Matching powers in a factorization for a quartic potential on the line

(a) A particle on the line has H = −d²/dx² + V with V = x⁴/4 + |x|³/2 + x²/4 − |x|/4 (ħ²/2m = 1). E₀ is its lowest energy. Choose the factorization so as to cancel as much of V as possible. Does it give E₀ exactly?
(b) A particle on the line has H = −d²/dx² + V with V = x⁴/4 + |x|³/2 + x²/4 − 5|x|/4 (ħ²/2m = 1). E₀ is its lowest energy among odd states. The rest is as in (a).

Bounds are rounded outwards (lower ones down, upper ones up). Gaps and percentages come from the rounded numbers as printed.

(a) The ground state has no node, so work among even states. By symmetry all formulas are written for x > 0.

For real W(x), integrating ‖ψ′ + Wψ‖² by parts gives H = A†A + U, with A = d/dx + W and U = V + W′ − W² (W(0) = 0 leaves no boundary term). As A†A ≥ 0, E₀ ≥ inf U, and a number lies under U if the difference can be written with no negative term. Take W = ax² + bx, and cancel the coefficients in U of
  x⁴: 1/4 − a² = 0, take a = 1/2
  x³: 1/2 − 2ab = 1/2 − b = 0, so b = 1/2

With W = x²/2 + x/2,
  W′ = x + 1/2 and W² = x⁴/4 + x³/2 + x²/4
  U = 3x/4 + 1/2
  U − 1/2 = 3x/4 ≥ 0
so E₀ ≥ 1/2 = 0.5, though not with equality, as U isn't constant.

It pays to cancel less. For W = x,
  W′ = 1 and W² = x²
  U = x⁴/4 + x³/2 − 3x²/4 − x/4 + 1
  U − 339/500 = x⁴/4 + x³/2 − 3x²/4 − x/4 + 161/500 = (x − 4/5)²(x²/4 + 9x/10 + 91/400) + (121/400)(x − 42/55)² ≥ 0
so E₀ ≥ 339/500 = 0.678.

Upper bound. The mean energy of any trial state is at least E₀. The state ψ = e^(−a²x²/2) has ⟨xⁿ⁺²⟩/⟨xⁿ⟩ = (n + 1)/(2a²) and ⟨x⟩ = 1/(√π·a), and kinetic energy a²/2. So ⟨H⟩ = a²/2 + 3/(16a⁴) + 1/(2√π·a³) + 1/(8a²) − 1/(4√π·a), which has a minimum near a = 1.10, and a = 9/8 gives E₀ ≤ 81/128 + 256/2187 + 256/(729√π) + 8/81 − 2/(9√π) < 0.922.

So 0.678 ≤ E₀ ≤ 0.922, a gap of 26% of the zero-point energy (0.948). Numerically (uncertified) E₀ ≈ 0.9094. On the same scale the lower bounds 0.500 and 0.678 miss it by 43% and 24%, and the upper by 1.3%.

(b) Writing ψ = xf(|x|) makes f a radial function in 3 dimensions, with ∇²f = f″ + 2f′/x and weight x². Below, x stands for |x|.

For real W(x), integrating ‖f′ + Wf‖² by parts gives H = A†A + U, with A = d/dx + W and U = V + div W − W², where div W = W′ + 2W/x (it is enough to treat f that vanish near x = 0). Take W = ax² + bx, and cancel the coefficients in U of
  x⁴: 1/4 − a² = 0, take a = 1/2
  x³: 1/2 − 2ab = 1/2 − b = 0, so b = 1/2

With W = x²/2 + x/2,
  div W = 2x + 3/2 and W² = x⁴/4 + x³/2 + x²/4
  U = 3x/4 + 3/2
  U − 3/2 = 3x/4 ≥ 0
so E₀ ≥ 3/2 = 1.5, though not with equality, as U isn't constant.

It pays to cancel less. For W = 3x²/8 + 3x/4,
  div W = 3x/2 + 9/4 and W² = 9x⁴/64 + 9x³/16 + 9x²/16
  U = 7x⁴/64 − x³/16 − 5x²/16 + x/4 + 9/4
  U − 221/100 = 7x⁴/64 − x³/16 − 5x²/16 + x/4 + 1/25 = x(x − 6/5)²(7x/64 + 1/5) + (1/100)(x − 2)² + x/500 ≥ 0
so E₀ ≥ 221/100 = 2.21.

Upper bound. The state f = e^(−a²x²/2) has ⟨xⁿ⁺²⟩/⟨xⁿ⟩ = (n + 3)/(2a²) and ⟨x⟩ = 2/(√π·a), and kinetic energy 3a²/2. So ⟨H⟩ = 3a²/2 + 15/(16a⁴) + 2/(√π·a³) + 3/(8a²) − 5/(2√π·a), which has a minimum near a = 1.14, and a = 7/6 gives E₀ ≤ 49/24 + 1215/2401 + 432/(343√π) + 27/98 − 15/(7√π) < 2.325.

So 2.210 ≤ E₀ ≤ 2.325, a gap of 4.1% of the height above the bottom of the well (2.80). Numerically (uncertified) E₀ ≈ 2.2766. On the same scale the lower bounds 1.500 and 2.210 miss it by 28% and 2.4%, and the upper by 1.7%.